LiHe₃⁸⁺ as an irregular planar cluster: a lower bound from the local energy, built term by term

An electron moves around these fixed nuclei, with positions (x, y, z) in bohr:
  1: charge 3 at (0.01, 0.28, 0)
  2: charge 2 at (−0.64, −0.15, 0)
  3: charge 2 at (0.67, −0.18, 0)
  4: charge 2 at (−0.04, −0.59, 0)
E is the ground-state energy. In atomic units, without the constant repulsion between the nuclei, H = −∇²/2 + V, where V is the sum over the nuclei of −(charge)/(distance from the nucleus). Write Δ for ∇².
A variational calculation with many Gaussians gives E ≈ −12.52 (computed). The task is to prove a lower bound without a basis set.

Terms that are alike share a coefficient, and are written as sums:
  Σ is over all the nuclei
  Σ_A is over nucleus 1
  Σ_B is over nucleus 2
  Σ_C is over nucleus 3
  Σ_D is over nucleus 4
  Σ_K is over the pair (2, 4), 0.74 apart
  Σ_L is over the pair (1, 2), 0.78 apart
  Σ_M is over the pair (1, 3), 0.80 apart
  Σ_N is over the pair (3, 4), 0.82 apart
  Σ_O is over the pair (1, 4), 0.87 apart
  Σ_T is over the triple (1, 2, 4)
Inside a sum, a, b and d are the electron's distances from the first, second and third nucleus. So |∇a| = 1 and Δa = 2/a, and c = ∇a·∇b is the cosine of the angle between the directions to the two nuclei. Also r² = x² + y² + z².

The local energy of φ = exp(−S) is
  W = Hφ/φ = V + ΔS/2 − |∇S|²/2.
For any state ψ, integration by parts gives ⟨ψ|H − W|ψ⟩ = ∫|∇ψ − ψ∇φ/φ|²/2 ≥ 0, so E ≥ inf W (Barta's inequality). Here S must be finite inside the region. It may have cusps, but no kink across a surface, which would add a delta function to W. W is concave in the coefficients of S, so optimizing them is a convex problem with one constraint for each configuration, and only a few constraints are active. Adding a multiple of f to S changes W at the rate Δf/2 − ∇S·∇f. It can raise the best bound by at most its coefficient times the sum of these rates, weighted by the active constraints' Lagrange multipliers. Limits are for ε → 0⁺. Where W diverges, the constraint is that its leading coefficient is not negative, and the rates are those of that coefficient. The rates use the printed coefficients. Multipliers and optimized values are only computed. The multipliers add up to 1, apart from those where W diverges, and negligible ones are left out. “Proved” means that W ≥ the bound was verified for all configurations by interval arithmetic on boxes, with 1/r as a coordinate far away, and with each pole bounded through its coefficient. Proved bounds are rounded down, and the gaps and their percentages come from the bounds and E as printed.

Start with S = α Σ_A(a) + β Σ_B(a) + γ Σ_C(a) + δ Σ_D(a), a product of orbitals on all the nuclei. W's poles at the nuclei must not be negative, so α ≥ 3, β ≥ 2, γ ≥ 2 and δ ≥ 2. But far away all the ∇a are parallel, so |∇S|² tends to at least 81, and the best bound is only −81/2. S needs each cusp only near its own nucleus.

Each new term comes from a scan of simple ones, with additive constants sized from the variational calculation. Every candidate in turn is added, with all the coefficients roughly optimized, and one is picked by how close its bound comes to the computed E, with a penalty for a long formula. The other candidates shown are sampled afterwards, favouring those that gain, but leaving out any that beat it or nearly tie. Pairs of the candidates shown are tried too, though some may be skipped. A pair is kept only if it looks clearly better than those tried that include the term picked and have no tiny coefficient. The search also tries dropping a term that it added earlier, or changing any additive constant in it. These tries are reported only when they are adopted.

Round 1. About 420 candidates are tried for a term ηf, including these:
  f = Σ_N(1/(0.5 + ab)), Δf = Σ_N(−2a/(b(0.5 + ab)²) − 2b/(a(0.5 + ab)²) − 2c/(0.5 + ab)² + 2a²/(0.5 + ab)³ + 2b²/(0.5 + ab)³ + 4abc/(0.5 + ab)³).
  f = ln(2 Σ_A(exp(−2.5a)) + Σ_B(exp(−2.5a)) + Σ_C(exp(−2.5a)) + Σ_D(exp(−2.5a))).
  f = Σ_K(a/(a + b)), Δf = Σ_K(2/(a(a + b)) − 2(2 + c)/(a + b)² − 2a/(b(a + b)²) + 4a(1 + c)/(a + b)³).
  f = Σ_N(1/(a² + b²)), Δf = Σ_N(−12/(a² + b²)² + 8a²/(a² + b²)³ + 8b²/(a² + b²)³ + 16abc/(a² + b²)³).
  f = y²/√(0.05 + r²), Δf = −7y²/((0.05 + r²)√(0.05 + r²)) + 3r²y²/((0.05 + r²)²√(0.05 + r²)) + 2/√(0.05 + r²).
  f = Σ_L(ln(0.5 + ab)), Δf = Σ_L(2a/(b(0.5 + ab)) + 2b/(a(0.5 + ab)) + 2c/(0.5 + ab) − a²/(0.5 + ab)² − b²/(0.5 + ab)² − 2abc/(0.5 + ab)²).
With all the coefficients optimized again:
  f | best η | bound
  Σ_N(1/(0.5 + ab)) | −1.0 | −27.3
  ln(2 Σ_A(exp(−2.5a)) + Σ_B(exp(−2.5a)) + Σ_C(exp(−2.5a)) + Σ_D(exp(−2.5a))) | −1.1 | −12.9
  Σ_K(a/(a + b)) | no gain (meaning under about 1% of what is left to gain)
  Σ_N(1/(a² + b²)) | no gain
  y²/√(0.05 + r²) | no gain
  Σ_L(ln(0.5 + ab)) | 1.7 | −25.6
Keep ln(2 Σ_A(exp(−2.5a)) + Σ_B(exp(−2.5a)) + Σ_C(exp(−2.5a)) + Σ_D(exp(−2.5a))), so that S = α Σ_A(a) + β Σ_B(a) + γ Σ_C(a) + δ Σ_D(a) + η ln(2 Σ_A(exp(−2.5a)) + Σ_B(exp(−2.5a)) + Σ_C(exp(−2.5a)) + Σ_D(exp(−2.5a))).
With η = −1.1, δ = 0.3, γ = 0.15, β = 0.17 and α = 0.83, E ≥ −12.92 is proved, which leaves a gap of 0.40 to the computed E.
At the optimum, the active constraints are:
  (1) (0.05, −0.14, 0.32), 0.53 from nucleus 1: multiplier 0.7
  (2) (0.04, 0.47, 0), 0.19 from nucleus 1: multiplier 0.25
  (3) (−0.72, −0.18, 0), 0.085 from nucleus 2: multiplier 0.05

Round 2. About 390 candidates are tried for a term ζf, including these:
  f = (x³ − 3xy²)/(0.2 + r²)³, Δf = −54x³/(0.2 + r²)⁴ + 162xy²/(0.2 + r²)⁴ + 48r²x³/(0.2 + r²)⁵ − 144r²xy²/(0.2 + r²)⁵.
  f = ln(Σ(1/(1 + a))), for which, with m for the sum, ∇m = Σ((−1/(1 + a)²)∇a), Δm = Σ(2/(1 + a)³ − 2/(a(1 + a)²)) and Δf = Δm/m − |∇m|²/m².
  f = Σ_O(ln(a + b)), Δf = Σ_O(2/(a(a + b)) + 2/(b(a + b)) − 2(1 + c)/(a + b)²).
  f = ln(Σ(1/(2 + a)⁴)), for which, with m for the sum, ∇m = Σ((−4/(2 + a)⁵)∇a), Δm = Σ(20/(2 + a)⁶ − 8/(a(2 + a)⁵)) and Δf = Δm/m − |∇m|²/m².
  f = Σ_N((a − b)²), Δf = Σ_N(12 − 4a/b − 4b/a − 4c).
  f = Σ_N(1/(a² + b²)).
With all the coefficients optimized again:
  f | rates at (1), (2), (3) | weighted sum | best ζ | bound
  (x³ − 3xy²)/(0.2 + r²)³ | 4.7, 13, 3.2 | 6.7 | 0.0011 | −12.90
  ln(Σ(1/(1 + a))) | 0.073, 0.59, −1.7 | 0.11 | 1.3 | −12.83
  Σ_O(ln(a + b)) | 0.21, −2.7, −3.0 | −0.68 | −0.14 | −12.84
  ln(Σ(1/(2 + a)⁴)) | 0.50, 0.73, −6.8 | 0.19 | 0.41 | −12.88
  Σ_N((a − b)²) | 1.5, 0.14, −1.7 | 1 | 0.016 | −12.90
  Σ_N(1/(a² + b²)) | 0.63, 3.6, 2.4 | 1.5 | no gain
Keep ln(Σ(1/(1 + a))), so that S = α Σ_A(a) + β Σ_B(a) + γ Σ_C(a) + δ Σ_D(a) + η ln(2 Σ_A(exp(−2.5a)) + Σ_B(exp(−2.5a)) + Σ_C(exp(−2.5a)) + Σ_D(exp(−2.5a))) + ζ ln(Σ(1/(1 + a))).
With ζ = 1.3, η = −1.3, δ = 0.44, γ = 0.28, β = 0.31 and α = 0.78, E ≥ −12.84 is proved, which leaves a gap of 0.32.
At the optimum, the active constraints are:
  (1) (0.04, −0.16, 0.38), 0.58 from nuclei 1 and 4: multiplier 0.832
  (2) (0.029, 0.402, 0.001), 0.12 from nucleus 1: multiplier 0.16
  (3) (1/ε, 0, 0), far away: multiplier 0.008
  (4) (ε − 0.64, −0.15, 0), on nucleus 2: εW → β − 1.69η − 0.389ζ − 2 (to three digits), multiplier 0.54

Round 3. About 390 candidates are tried for a term κf, including these:
  f = Σ_O((a − b)⁴), Δf = Σ_O(8(a − b)³/a − 8(a − b)³/b + 24(1 − c)(a − b)²).
  f = Σ_O(1/(a + b)), Δf = Σ_O(−2/(a(a + b)²) − 2/(b(a + b)²) + 4(1 + c)/(a + b)³).
  f = Σ_M((a − b)³), Δf = Σ_M(−6a²/b + 30a + 6b²/a − 30b − 12ac + 12bc).
  f = Σ_O(ln(a² + b²)), Δf = Σ_O(12/(a² + b²) − 4a²/(a² + b²)² − 4b²/(a² + b²)² − 8abc/(a² + b²)²).
One more from the sample is left out, because its weighted sum of rates is unreliable.
With all the coefficients optimized again:
  f | rates at (1), (2), (3), (4) | weighted sum | best κ | bound
  Σ_O((a − b)⁴) | 0.00010, −19, 0, 0 | −3.0 | −0.048 | −12.72
  Σ_O(1/(a + b)) | 1.1, 1.9, 0, 0 | 1.2 | 0.043 | −12.79
  Σ_M((a − b)³) | −0.73, 6.6, 0, 0 | 0.45 | no gain
  Σ_O(ln(a² + b²)) | 0.31, −5.3, 0, 0 | −0.59 | −0.0098 | −12.83
Keep Σ_O((a − b)⁴), so that S = α Σ_A(a) + β Σ_B(a) + γ Σ_C(a) + δ Σ_D(a) + η ln(2 Σ_A(exp(−2.5a)) + Σ_B(exp(−2.5a)) + Σ_C(exp(−2.5a)) + Σ_D(exp(−2.5a))) + ζ ln(Σ(1/(1 + a))) + κ Σ_O((a − b)⁴).
With κ = −0.05, ζ = 1.28, η = −1.235, δ = 0.39, γ = 0.39, β = 0.412 and α = 0.767, E ≥ −12.74 is proved, which leaves a gap of 0.22.
At the optimum, the active constraints with the largest multipliers, apart from those where W diverges, are:
  (1) (0.27, 0.33, 0.21), 0.34 from nucleus 1: multiplier 0.434
  (2) (−0.12, −0.25, 0.31), 0.47 from nucleus 4: multiplier 0.24
  (3) (−0.32, −0.44, 0), 0.32 from nucleus 4: multiplier 0.21
  (4) (−0.28, 0.35, 0.18), 0.35 from nucleus 1: multiplier 0.11

Round 4. About 380 candidates are tried for a term νf, including these:
  f = ln(Σ_A(exp(−6a)) + Σ_B(exp(−6a)) + Σ_C(exp(−6a)) + 2 Σ_D(exp(−6a))).
  f = ln(Σ_A(exp(−6a)) + 2 Σ_B(exp(−6a)) + Σ_C(exp(−6a)) + Σ_D(exp(−6a))).
  f = ln(Σ_A(exp(−6a)) + Σ_B(exp(−6a)) + Σ_C(exp(−6a)) + 0.5 Σ_D(exp(−6a))).
  f = x²/(0.05 + r²)², Δf = 2/(0.05 + r²)² − 28x²/(0.05 + r²)³ + 24r²x²/(0.05 + r²)⁴.
With all the coefficients optimized again:
  f | best ν | bound
  ln(Σ_A(exp(−6a)) + Σ_B(exp(−6a)) + Σ_C(exp(−6a)) + 2 Σ_D(exp(−6a))) | no gain
  ln(Σ_A(exp(−6a)) + 2 Σ_B(exp(−6a)) + Σ_C(exp(−6a)) + Σ_D(exp(−6a))) | 0.016 | −12.711
  ln(Σ_A(exp(−6a)) + Σ_B(exp(−6a)) + Σ_C(exp(−6a)) + 0.5 Σ_D(exp(−6a))) | 0.025 | −12.694
  x²/(0.05 + r²)² | 0.00044 | −12.721
Keep ln(Σ_A(exp(−6a)) + Σ_B(exp(−6a)) + Σ_C(exp(−6a)) + 0.5 Σ_D(exp(−6a))), so that S = α Σ_A(a) + β Σ_B(a) + γ Σ_C(a) + δ Σ_D(a) + η ln(2 Σ_A(exp(−2.5a)) + Σ_B(exp(−2.5a)) + Σ_C(exp(−2.5a)) + Σ_D(exp(−2.5a))) + ζ ln(Σ(1/(1 + a))) + κ Σ_O((a − b)⁴) + ν ln(Σ_A(exp(−6a)) + Σ_B(exp(−6a)) + Σ_C(exp(−6a)) + 0.5 Σ_D(exp(−6a))).
With ν = 0.03, κ = −0.02, ζ = 1.3, η = −1.366, δ = 0.35, γ = 0.32, β = 0.374 and α = 0.76, E ≥ −12.701 is proved, which leaves a gap of 0.18.
At the optimum, the active constraints are:
  (1) (0.059, 0.136, 0.395), 0.42 from nucleus 1: multiplier 0.77
  (2) (−0.02, −0.39, 0.29), 0.35 from nucleus 4: multiplier 0.22
  (3) (0.24, 0.41, 0.01), 0.26 from nucleus 1: multiplier 0.01
  (4) (0.01 + ε, 0.28, 0), on nucleus 1: εW → α − 2.09η − 0.377ζ − 2.65κ − 5.88ν − 3 (to three digits), multiplier 0.62
  (5) (ε − 0.64, −0.15, 0), on nucleus 2: εW → β − 1.69η − 0.389ζ − 5.91ν − 2 (to three digits), multiplier 0.52

Round 5. About 380 candidates are tried for a term τf, including these:
  f = x²/(0.2 + r²)², Δf = 2/(0.2 + r²)² − 28x²/(0.2 + r²)³ + 24r²x²/(0.2 + r²)⁴.
  f = z²/(0.2 + r²), Δf = 2/(0.2 + r²) − 14z²/(0.2 + r²)² + 8r²z²/(0.2 + r²)³.
  f = ln(Σ_A(exp(−1.5a)) + Σ_B(exp(−1.5a)) + Σ_C(exp(−1.5a)) + 0.2 Σ_D(exp(−1.5a))).
  f = Σ_K(ln(0.05 + (a − b)²)), Δf = Σ_K(4(a − b)/(a(0.05 + (a − b)²)) − 4(a − b)/(b(0.05 + (a − b)²)) + 4(1 − c)/(0.05 + (a − b)²) + 8(a − b)²(c − 1)/(0.05 + (a − b)²)²).
  f = Σ_T(ln(a² + b² + d²)).
  f = Σ_N(ab/(a + b)), Δf = Σ_N(2a/(b(a + b)) + 2b/(a(a + b)) + 2c/(a + b) − 2a(2 + c)/(a + b)² − 2b(2 + c)/(a + b)² + 4ab(1 + c)/(a + b)³).
  f = Σ_C(1/(0.5 + a²)), Δf = Σ_C(8a²/(0.5 + a²)³ − 6/(0.5 + a²)²).
With all the coefficients optimized again:
  f | rates at (1), (2), (3), (4), (5) | weighted sum | best τ | bound
  x²/(0.2 + r²)² | 6.5, 5.2, −2.4, 0, 0 | 6.1 | 0.0040 | −12.685
  z²/(0.2 + r²) | −6.8, −1.8, 2.3, 0, 0 | −5.6 | −0.0061 | −12.681
  ln(Σ_A(exp(−1.5a)) + Σ_B(exp(−1.5a)) + Σ_C(exp(−1.5a)) + 0.2 Σ_D(exp(−1.5a))) | 1.31, 0.604, 0.662, −0.901, −0.989 | 0.075 | 0.13 | −12.685
  Σ_K(ln(0.05 + (a − b)²)) | 15, −10, 10, 0, −2.5 | 8.2 | 0.0015 | −12.684
  Σ_T(ln(a² + b² + d²)) | −1.8, 0.57, −4.9, 0, 0 | −1.3 | −0.0061 | −12.687
  Σ_N(ab/(a + b)) | −0.27, 0.33, −0.15, 0, 0 | −0.14 | −0.034 | −12.691
  Σ_C(1/(0.5 + a²)) | 1.0, 0.70, −0.33, 0, 0 | 0.92 | 0.037 | −12.663
Keep Σ_C(1/(0.5 + a²)), so that S = α Σ_A(a) + β Σ_B(a) + γ Σ_C(a) + δ Σ_D(a) + η ln(2 Σ_A(exp(−2.5a)) + Σ_B(exp(−2.5a)) + Σ_C(exp(−2.5a)) + Σ_D(exp(−2.5a))) + ζ ln(Σ(1/(1 + a))) + κ Σ_O((a − b)⁴) + ν ln(Σ_A(exp(−6a)) + Σ_B(exp(−6a)) + Σ_C(exp(−6a)) + 0.5 Σ_D(exp(−6a))) + τ Σ_C(1/(0.5 + a²)).
With τ = 0.037, ν = 0.024, κ = −0.03, ζ = 1.2, η = −1.32, δ = 0.35, γ = 0.39, β = 0.378 and α = 0.753, E ≥ −12.667 is proved, which leaves a gap of 0.15.

In all, S = 0.753 Σ_A(a) + 0.378 Σ_B(a) + 0.39 Σ_C(a) + 0.35 Σ_D(a) − 1.32 ln(2 Σ_A(exp(−2.5a)) + Σ_B(exp(−2.5a)) + Σ_C(exp(−2.5a)) + Σ_D(exp(−2.5a))) + 1.2 ln(Σ(1/(1 + a))) − 0.03 Σ_O((a − b)⁴) + 0.024 ln(Σ_A(exp(−6a)) + Σ_B(exp(−6a)) + Σ_C(exp(−6a)) + 0.5 Σ_D(exp(−6a))) + 0.037 Σ_C(1/(0.5 + a²))
gives E ≥ −12.667. The gap is 1.2% of the binding energy, −E.